O(5) quantum rotors on the breathing kagome lattice

Each site of the infinite breathing kagome lattice (up and down triangles share corners) has a unit vector n with 5 components, whose squared angular momentum L² has levels l(l + 3). A site has 2 up bonds and 2 down bonds.
H = ½ Σ L_i² − (3/2) Σ_up n_i·n_j − 3 Σ_down n_i·n_j.
Bound the ground-state energy per site, e.

Bounds are rounded outwards (lower ones down, upper ones up). Gaps come from the printed bounds.

Write the coupling as −(9/2)n·γn, where the matrix γ has 1/6 on up bonds and 1/3 on down bonds. Then −1 ≤ γ ≤ 1, and dropping L² gives e ≥ −9/2. Next give each bond the share |γ_ij| of its ends' kinetic energy. Its ground state is rotation invariant, and there it is |γ_ij| times the pendulum L² − 9 cos θ, with cos θ = n_i·n_j, which is tridiagonal on the zonal harmonics C_l, since cos θ C_l = ((l + 3)C_(l+1) + l C_(l−1))/(2l + 3). Its off-diagonal entries are negative, so putting any positive numbers in place of the C_l bounds it by the least ratio of a row's value to its C_l. Successive ratios C_l/C_(l−1) = 0.331, 0.214, 0.149, 0.13, 1, 1, … give at least −2.979. The shares add up to ½ per site, so e ≥ −1.490.

Completing a square gives L_i² ≥ div F_i − F_i² for any tangent field F_i. For a matrix B = b(γ), let F_i be the part of (Bn)_i tangent to the sphere, and s = n_i·(Bn)_i. Then L_i² ≥ 4(B_ii − s) + s² − (Bn)_i², and s² − 4s ≥ −4. What is left of H is a quadratic form in unit vectors, which its extreme eigenvalue bounds, so
e ≥ 2 tr b − 2 − ½ max(b² + 9γ),
with the trace taken per site and the maximum over −1 ≤ γ ≤ 1. Closed walks, with steps u = 1/6 and v = 1/3, give tr γ² = 2u² + 2v² = 5/18, tr γ³ = 2u³ + 2v³ = 1/12, tr γ⁴ = 6u⁴ + 16u²v² + 6v⁴ = 83/648, tr γ⁵ = 10u⁵ + 20u³v² + 20u²v³ + 10v⁵ = 95/1296 and tr γ⁶ = 22u⁶ + 96u⁴v² + 28u³v³ + 96u²v⁴ + 22v⁶ ≈ 0.0766, while tr γ = 0.
b = 2.86 − 1.57γ has tr b = 2.86 and b² + 9γ = 8.1796 + 0.0196γ + 2.4649γ² ≤ 10.665, so e ≥ −1.613.
b = 3.08 − 1.64γ − 0.63γ² has tr b = 2.905 and b² + 9γ = 9.4864 − 1.1024γ − 1.1912γ² + 2.0664γ³ + 0.3969γ⁴ ≤ 9.659, so e ≥ −1.020.
b = 3.07 − 1.52γ − 0.59γ² − 0.29γ³ has tr b ≈ 2.88194 and b² + 9γ = 9.4249 − 0.3328γ − 1.3122γ² + 0.013γ³ + 1.2297γ⁴ + 0.3422γ⁵ + 0.0841γ⁶ ≤ 9.449, so e ≥ −0.961.
The spherical model's b = √(9 − 9γ) has tr b ≥ 2.8398 by Gauss quadrature, so e ≥ −0.821, which is the spin-wave energy less 2.

From above, independent rotors with |ψ|² = exp(κ cos θ) have ⟨cos θ⟩ = m(κ) = I_(5/2)(κ)/I_(3/2)(κ) and energy ½κm − (9/2)m². At κ = 3.7, m = 0.5573 and e ≤ −0.366. Let |ψ|² be the distribution of the directions of Gaussian vectors, each component with covariance R = (9 + 0.12 − 9γ)^(−1/2). Their correlation ρ ≥ 0.1863 and 0.3130 across bonds gives ⟨n_i·n_j⟩ = (128/(45π))ρ ₂F₁(½, ½; 7/2; ρ²) ≥ 0.1691 and 0.2854. The kinetic energy is ⅛ of the Fisher information under rotations, which forgetting the lengths can't raise. So it is at most (5/2)(R_ii (R⁻¹)_ii − 1) ≤ 0.5733, and e ≤ 0.5733 − 3/2 × 0.1691 − 3 × 0.2854 ≤ −0.536.

The table collects the lower bounds, by the degree of b. Gaps to −0.536 are relative to the best trial state's |e|, 0.536.
method | e ≥ | gap | seconds
single bonds | −1.490 | 178% | –
degree 1 | −1.613 | 201% | 0.005
degree 2 | −1.020 | 90% | 0.01
degree 3 | −0.961 | 79% | 0.008
degree 5 | −0.858 | 60% | 0.02
degree 8 | −0.831 | 55% | 0.07
square root | −0.821 | 53% | 0.1
So −0.821 ≤ e ≤ −0.536. Second-order perturbation theory gives −(9/4 + 9)/20 ≈ −0.563, which isn't excluded. Spin waves give −9/2 + 2 × 2.840 ≈ 1.18, above a trial state.

With N components, the coupling scaled as N(N − 1), and the better lower bound's gap relative to the size of the upper bound:
N | factor | e ≥ (bonds) | e ≥ (square root) | e ≤ | state | gap
2 | 0.1 | −0.160 | −0.126 | −0.048 | product | 163%
3 | 0.3 | −0.462 | −0.295 | −0.141 | Gaussian | 109%
9 | 3.6 | −5.25 | −2.65 | −2.10 | Gaussian | 26%
16 | 12 | −17.31 | −8.35 | −7.34 | Gaussian | 14%
32 | 49.6 | −70.96 | −33.33 | −31.27 | Gaussian | 6.6%